Exactly solvable pieces for the SU(4) Heisenberg model on the triangle-decorated quartz net, J = (1, 1)

SU(4) spins, each with four colours, sit on the infinite quartz net with an extra site joined to both ends of every bond. Its 3D cell has nine sites (A1 to A3, B1 to B6), and A2(0,−1,0) is A2 shifted by (0,−1,0) cells. Each cell's 18 bonds form two symmetry classes:
class 1, J₁ = 1: A1–A2, A1–A2(0,−1,0), A1–A3, A1–A3(−1,−1,0), A2–A3(0,0,1), A2–A3(−1,0,1) (original bonds, making a connected net)
class 2, J₂ = 1: A1–B1, A1–B2, A1–B3, A1–B4, A2–B2, A2–B4(0,1,0), A2–B5, A2–B6, A3–B1(1,1,0), A3–B3, A3–B5(0,0,−1), A3–B6(1,0,−1) (making a connected net)
H = Σ J Pᵢⱼ counts each bond once, and Pᵢⱼ swaps two sites' colours. Bound the ground-state energy per site, e.

Decimal bounds are rounded outwards (lower ones down, upper ones up). Gaps and percentages come from the printed numbers.

Let pₖ be the mean of ⟨P⟩ over class k. The classes have 2/3 and 4/3 bonds per site, so e = (2/3)p₁ + (4/3)p₂. An operator inequality on a small piece, averaged over its symmetry copies, constrains p₁ and p₂ in any state. Minimizing e under such constraints gives a lower bound. A piece's sites are numbered as listed. The sum C of all swaps within a set equals Σ (column − row) over the boxes of its Young diagram, which has at most four rows, and subsets' diagrams combine by the Littlewood–Richardson rule. Diagrams are given by row lengths, in the order of the C terms.

Single bonds allow −1 ≤ p₁, p₂ ≤ 1, so e ≥ −2, with the optimum p = (−1, −1).

Stars.
(a) On the four-arm star {A1, B1, B2, B3, B4}, P₁₂+P₁₃+P₁₄+P₁₅ = C(1…5) − C(2…5) has minimum −3, at [2,1³] [2,1,1] (C = −5, −2), and next −2, for example at [2,2,1] [2,2] (C = −2, 0). Its four bonds of class 2 give 4p₂ ≥ −3, which the last optimum's −4 violates.
(b) On the eight-arm star {A1, A2, A3, B1, B2, B3, B4, A2(0,−1,0), A3(−1,−1,0)}, P₁₂+P₁₃+P₁₄+P₁₅+P₁₆+P₁₇+P₁₈+P₁₉ = C(1…9) − C(2…9) has minimum −3, at [3,3,2,1] [3,3,2] (C = −3, 0), [4,2,2,1] [4,2,2] (C = −1, 2), [4,3,1,1] [4,3,1] (C = 1, 4) and others, and next −2. Its bonds 1–2, 1–3, 1–8, 1–9 (class 1) and 1–4, 1–5, 1–6, 1–7 (class 2) give 4p₁ + 4p₂ ≥ −3, which the last optimum's −8 violates.
By (a) and (b), e = (1/6)(4p₂) + (1/6)(4p₁ + 4p₂) ≥ −1/2 − 1/2 = −1, now at p = (0, −3/4).

Simplices gain nothing, as p = (0, −3/4) still satisfies the one inequality kept for these pieces: p₁ + 2p₂ ≥ −3, from equal weights on the triangle {A1, A2, B2}.

Pieces with weighted inner bonds gain nothing, as p = (0, −3/4) still satisfies all 11 inequalities kept for these pieces, which aren't listed here.

Trial states give upper bounds.
A group of n sites, antisymmetrized in n colours, has P = −1 inside. Between groups of n and m sites with s colours in common, ⟨P⟩ = s/(nm).
Colour {A1, B1, B2, B3} with 1,2,3,4, {A2, B5, A3(0,0,1), B4(0,1,0)} with 1,2,3,4 and {B6} with 1, and repeat in every cell. Then p₁ = (−1 + 5 × 1/4)/6 = 1/24 and p₂ = (6 × (−1) + 6 × 1/4)/12 = −3/8, so e ≤ −17/36 < −0.4722.
Random colours have e = 1/2, and the trial state gains 35/36 on that.

Each row keeps the pieces above it, except in the last column. Gaps run from the exact fractions above to the −17/36 of the trial state, relative to that gain.
pieces added | inequalities kept for these pieces (the strongest for each left side) | e ≥ | gap | e ≥ from these and single bonds
single bonds | 4 | −2.0000 | 157% | −2.0000
stars | 7 | −1.0000 | 54% | −1.0000
simplices | 1 | −1.0000 | 54% | −2.0000
pieces with weighted inner bonds | 11 | −1.0000 | 54% | −2.0000
Of the inequalities kept in all rows together, 16 aren't printed above, as no bound in the table needs them.

So −1.0000 ≤ e ≤ −0.4722. The trial state leaves slack 3/2 in (a) and 5/3 in (b). Multiplied by 1/6 and 1/6, that is 47% and 53% of the gap of 19/36. With e ≤ −17/36, single bonds and the lettered inequalities force −0.792 ≤ p₁ ≤ 0.792; −0.750 ≤ p₂ ≤ 0.042.

With unweighted pieces alone, the bound depends on the number of colours as follows:
colours | inequalities that decide | e ≥
2 | p₁ + 2p₂ ≥ 0 (triangle) | 0
3 | 4p₂ ≥ −2 (four-arm star); 4p₁ + 4p₂ ≥ −2 (eight-arm star) | −2/3
4 | 4p₂ ≥ −3 (four-arm star); 4p₁ + 4p₂ ≥ −3 (eight-arm star) | −1
5 | p₂ ≥ −1 (bond); 4p₁ + 4p₂ ≥ −4 (eight-arm star) | −4/3
6 | p₂ ≥ −1 (bond); 4p₁ + 4p₂ ≥ −5 (eight-arm star) | −3/2
8 | p₂ ≥ −1 (bond); 4p₁ + 4p₂ ≥ −7 (eight-arm star) | −11/6